A ground-state bootstrap for the transverse-field Ising comb

Each cell n ∈ ℤ has two spins ½, with Pauli matrices (Xₙ, Yₙ, Zₙ) and (X′ₙ, Y′ₙ, Z′ₙ), and

H = Σₙ [−XₙXₙ₊₁ − 0.5 XₙX′ₙ − 0.75 (Zₙ + Z′ₙ)].

Without a trial state, bound ⟨Z′ₙ⟩ and the energy per cell, e, in every translation-invariant ground state.

Bounds are rounded outwards (lower ones down, upper ones up). Widths and percentages come from the printed bounds.

A ground state is stationary and no local operator A can lower its energy, so ⟨[H, A]⟩ = 0 and ⟨A†[H, A]⟩ ≥ 0. For example,

[H, Xₙ] = 2i(−0.75Yₙ),
[H, Zₙ] = 2i(0.5YₙX′ₙ + Xₙ₋₁Yₙ + YₙXₙ₊₁),
[H, X′ₙ] = 2i(−0.75Y′ₙ),
[H, Z′ₙ] = 2i(0.5XₙY′ₙ).

A semidefinite program over locally translation-invariant density matrices on five spins (ordered 1, 1′, 2, …) gives only ⟨Z′ₙ⟩ ≥ −1. Each line adds one equation, or the real part of one inequality, rescaled and with its strings translated to the origin. It was picked for its gain and brevity, from up to 12 violated ones tried at that step. Its value at the previous optimum and the program's new bound follow. Any last steps that gained almost nothing are left out.
- A = X′₁ + iY′₁: ⟨3Z′₁ + X₁X′₁⟩ ≥ 3 (was −3.00), and now ⟨Z′ₙ⟩ ≥ 0.799.
- A = Y₁X′₁: ⟨2Z₁ − 3X₁X′₁ + 3Y₁Y′₁ + 4Z₁X′₁X₂ + 4X₁Z₂X′₂⟩ = 0 (was −1.80), and now ⟨Z′ₙ⟩ ≥ 0.811.

Starting afresh from ⟨Z′ₙ⟩ ≤ 1:
- A = X₁Y′₁: ⟨2Z′₁ − 3X₁X′₁ + 3Y₁Y′₁⟩ = 0 (was 2.00), and now ⟨Z′ₙ⟩ ≤ 0.949.
- A = X₁Y₂Z′₂: ⟨4Z₁Z′₁ − 3X₁X₂Z′₂ + 3Y₁Y₂Z′₂ + 4X₁Z₂Z′₂X₃⟩ = 0 (was 4.00), and now ⟨Z′ₙ⟩ ≤ 0.946.
- A = X′₁Y₂Z′₂: ⟨3X′₁X₂Z′₂ − 3Y′₁Y₂Z′₂ − 4X₁X′₁Z₂Z′₂ − 4X′₁Z₂Z′₂X₃⟩ = 0 (was −0.96), and now ⟨Z′ₙ⟩ ≤ 0.940.

Starting afresh from e ≤ 2.059:
- A = X′₁X₂ + 2iX′₁Y₂ − Y′₁Y₂: ⟨6Z₁ + 6Z′₁ + 3X₁X′₁ − 6Z′₁Z₂ + 10X₁X₂ − 4X₁Z′₁X₂ − 2Z′₁X₂X′₂ − 4Z′₁X₂X₃⟩ ≥ 6 (was −26.66), and now e ≤ 0.380.
- A = 2X₂ + 2iY₂ + iZ′₁Y₂: ⟨27Z₁ − 12Z′₁ + 12X₁X′₁ + 12Z′₁Z₂ + 40X₁X₂ + 16X₁Z′₁X₂ + 8Z′₁X₂X′₂ + 16Z′₁X₂X₃⟩ ≥ 24 (was −59.66), and now e ≤ 0.057.
- A = 2X′₁ + 2iY′₁ + X′₁Z₂: ⟨12Z₁ − 27Z′₁ − 10X₁X′₁ − 12Z′₁Z₂ − 8X₁X₂⟩ ≤ −24 (was 46.01), and now e ≤ −0.780.

The state may be averaged over complex conjugation and over the Pauli strings that commute with H, which settles many equations. With the remaining ones that fit the window (for single strings A within it), and the inequalities of all A on k adjacent spins, the bounds are as follows. Widths are those of e, relative to the estimate |e| ≈ 2.03198 from the trial state below.

spins | k | equations | ⟨Z′ₙ⟩ | e | width / |e| | time
3 | 1 | 2 | 0.841 to 0.949 | −2.117 to −1.504 | 30% | 0.1 s
4 | 1 | 12 | 0.841 to 0.949 | −2.113 to −1.504 | 30% | 0.1 s
5 | 3 | 56 | 0.851 to 0.936 | −2.0572 to −1.769 | 14% | 1 s
6 | 3 | 240 | 0.851 to 0.936 | −2.057 to −1.769 | 14% | 16 s

A matrix-product state of bond dimension 16 has ⟨Z′ₙ⟩ = 0.8514 and proves e ≤ −2.03198. On five spins:

conditions | ⟨Z′ₙ⟩
equations only | −0.936 to 0.936
equations, k = 1 | 0.841 to 0.936
equations, k = 2 | 0.851 to 0.936
equations, k = 3 | 0.851 to 0.936
e ≤ −2.03198 only | 0.728 to 0.963
equations, k = 3, e ≤ −2.03198 | 0.851 to 0.884

The interval from commutators, of width 0.085, is 2.8 times narrower than the one from the trial energy, of width 0.235. On five spins positivity alone gives e ≥ −2.0584, and commutators raise that to −2.0572, closing about 5% of its gap to −2.03198. Without a trial state, the best bounds are 0.851 ≤ ⟨Z′ₙ⟩ ≤ 0.936 and −2.057 ≤ e ≤ −1.769. They come from the first table's row for six spins. The programs' certificates are not printed.